Temple's bound for Be₂HeH₄¹³⁺ as a piece of the body-centred cubic lattice

Nuclei 1–7, of charges 1, 1, 1, 1, 4, 2, 4, are fixed at (0,1,1), (1,0,0), (1,2,2), (2,1,1), (3,0,0), (3,0,2) and (3,2,2), in units of 0.6/√3. An electron in ℝ³, at distances r₁, …, r₇ from them, has H = −½Δ − 1/r₁ − 1/r₂ − 1/r₃ − 1/r₄ − 4/r₅ − 2/r₆ − 4/r₇ in atomic units. We enclose its ground energy E from a trial function's mean ⟨H⟩ and variance σ².

Bounds are rounded outwards (lower ones down, upper ones up), and gaps come from the printed numbers. Each basis's ⟨H⟩ and Eckart's numerator are rounded up, and ρ and Eckart's denominator down.

The point group Cs makes the sites within {2,3} and {5,7} equivalent. The distances, which the sums use unrounded, are
site | to 1 | to 2 | to 3 | to 4 | to 5 | to 6 | to 7 | others' charge/distance, summed | ⟨H⟩ in its 1s orbital
1 | 0 | 0.6 | 0.6 | 0.693 | 1.15 | 1.15 | 1.15 | 13.5 | −9.88
2 | 0.6 | 0 | 0.980 | 0.6 | 0.693 | 0.980 | 1.2 | 15.5 | −10.4
4 | 0.693 | 0.6 | 0.6 | 0 | 0.6 | 0.6 | 0.6 | 21.4 | −11.7
5 | 1.15 | 0.693 | 1.2 | 0.6 | 0 | 0.693 | 0.980 | 11.8 | −19.7
6 | 1.15 | 0.980 | 0.980 | 0.6 | 0.693 | 0 | 0.693 | 16.1 | −15.9

The ground state has no node, so the group leaves it unchanged, and all trial functions below are invariant too. If ρ is at most the next level of that symmetry, then ⟨(H−E)(H−ρ)⟩ ≥ 0, so E ≥ ⟨H⟩ − σ²/(ρ − ⟨H⟩) once ⟨H⟩ < ρ. Birman–Schwinger with N Sturmian shells on each of the 7 sites and a bounded tail certifies these floors under the first three such levels:
N | lowest | second | third | time
2 | −27.5 | −19.5 | −17.3 | 50 ms
4 | −22.3 | −15.2 | −14.3 | 70 ms
6 | −21.8 | −14.5 | −14.1 | 0.3 s
8 | −21.7 | −14.4 | −14.1 | 1.4 s
10 | −21.65 | −14.36 | −14.03 | 5.8 s
So take ρ = −14.4.

As a first trial function u, add up
−e^(−1.5rᵢ²) + e^(−12rᵢ²) for i = 2,3;
5e^(−1.5r₄²) + 4e^(−12r₄²);
10e^(−12rᵢ²) for i = 5,7;
4e^(−12r₆²).
With T = −½Δ and V = T − H, normalized u has ⟨T⟩ = 6.25, ⟨V⟩ = 26.95, ‖Tu‖² = 135.0, 2⟨Tu,Vu⟩ = 498.4 and ⟨V²⟩ = 869.1. So ⟨H⟩ is in [−20.70, −20.69] and σ² = ‖Hu‖² − ⟨H⟩² ≈ 135.0 − 498.4 + 869.1 − 428.4, from unrounded integrals, is at most 77.4, which gives E ≥ −20.70 − 77.4/6.29 ≥ −33.1.

Now give each site Gaussians with exponents 0.3×2.5ʲ, j = 0–31 for s, 1–10 for p, 1–6 for d and 2–4 for f, and keep their combinations of that symmetry; the interval integrals take 48 s. Temple uses the Ritz vector, and Lehmann's bound is Temple's maximized over the basis, which grows in j or in angular momentum, whichever gives the smaller σ². The split is the percentage of σ² within 0.03 of a site, from 0.03 to 0.3, and beyond 0.3 (uncertified).
basis | size | ⟨H⟩ | σ² ≤ | split | Temple | Lehmann | its gap/(−E)
s, j≤3 | 20 | −20.76 | 50.3 | 33/54/13 | −28.7 | −24.4 | 17%
s, j≤6 | 35 | −21.39 | 41.4 | 77/17/6 | −27.4 | −23.4 | 9.3%
s, j≤10 | 55 | −21.41 | 11.7 | 66/15/19 | −23.1 | −22.5 | 5.0%
s, j≤15 | 80 | −21.414 | 4.80 | 18/35/47 | −22.10 | −21.96 | 2.5%
sp, j≤15 | 200 | −21.593 | 0.996 | 80/7/13 | −21.74 | −21.70 | 0.50%
sp, j≤20 | 225 | −21.5934 | 0.281 | 30/26/44 | −21.633 | −21.627 | 0.16%
spd, j≤20 | 339 | −21.5978 | 0.0878 | 91/4/5 | −21.610 | −21.610 | 0.056%
spd, j≤25 | 364 | −21.59784 | 0.0165 | 53/19/28 | −21.6002 | −21.5999 | 0.0095%
spd, j≤31 | 394 | −21.597846 | 0.00877 | 12/35/53 | −21.59907 | −21.59882 | 0.0045%
spdf, j≤31 | 472 | −21.597926 | 0.00147 | 43/27/30 | −21.59814 | −21.59811 | 0.00085%
In the last row Temple's bound is 0.00147/7.20 ≈ 0.00020 under ⟨H⟩, and beats the Sturmian floor −21.65.

Raising the top exponent from 2.7×10⁷ to 2.7×10⁹ divides σ² by 5.3 and lifts Temple's bound by 0.0098, while the unrounded ⟨H⟩ moves by less than 10⁻⁹. A missing cusp costs variance in proportion to (charge × ψ)² at the site. The best ψ has |ψ| = 0.12 at {1}, |ψ| = 0.30 at {2,3}, |ψ| = 1.2 at {4}, |ψ| = 2.7 at {5,7} and |ψ| = 1.1 at {6}, which, counting every site, predicts shares of <1%, <1%, 1%, 97% and 2%; within 0.03 of the sites, the row spd, j≤20 has <1%, <1%, 1%, 97% and 2%. In the row s, j≤6, Lehmann's vector cuts Temple's error, measured from −21.597926, 3.2-fold although only 53% of it is the wanted state; 43% is the last row's second Ritz state, at −14.3.

Leaving out some of the 472 functions moves the two unrounded bounds as follows:
left out | ⟨H⟩ rises by | Lehmann falls by
j>10 | 9.9×10⁻⁵ | 0.28
exponents up to 0.75 | 1.3×10⁻⁶ | 4.9×10⁻⁶
p | 0.0056 | 0.057
d | 0.0016 | 0.010
f | 8.0×10⁻⁵ | 0.00071
those on {1} | 5.5×10⁻⁵ | 0.00065
those on {2,3} | 0.00071 | 0.0062
those on {4} | 0.0049 | 0.041
those on {5,7} | 0.40 | 0.48
those on {6} | 0.011 | 0.057

With ρ = −19.5 from N = 2, Temple's last gap would be 0.00070 in place of 0.00020. Ignoring symmetry, ρ couldn't exceed the first excited level, about −18.77 (uncertified), which would widen the gap at least 2.5-fold. Lehmann's method with two levels under ρ = −14.1 gives E ≥ −21.59811, no gain. Its floor for the second level of this symmetry, with the second Ritz value, puts that level in [−14.3218, −14.3170], which is [7.2761, 7.2812] above E. By Eckart's inequality, at most (⟨H⟩ − E)/(ρ − E) ≤ 0.00019/7.19 ≤ 2.7×10⁻⁵ of the last Ritz vector's squared norm lies outside the true state. Altogether −21.59811 ≤ E ≤ −21.597926.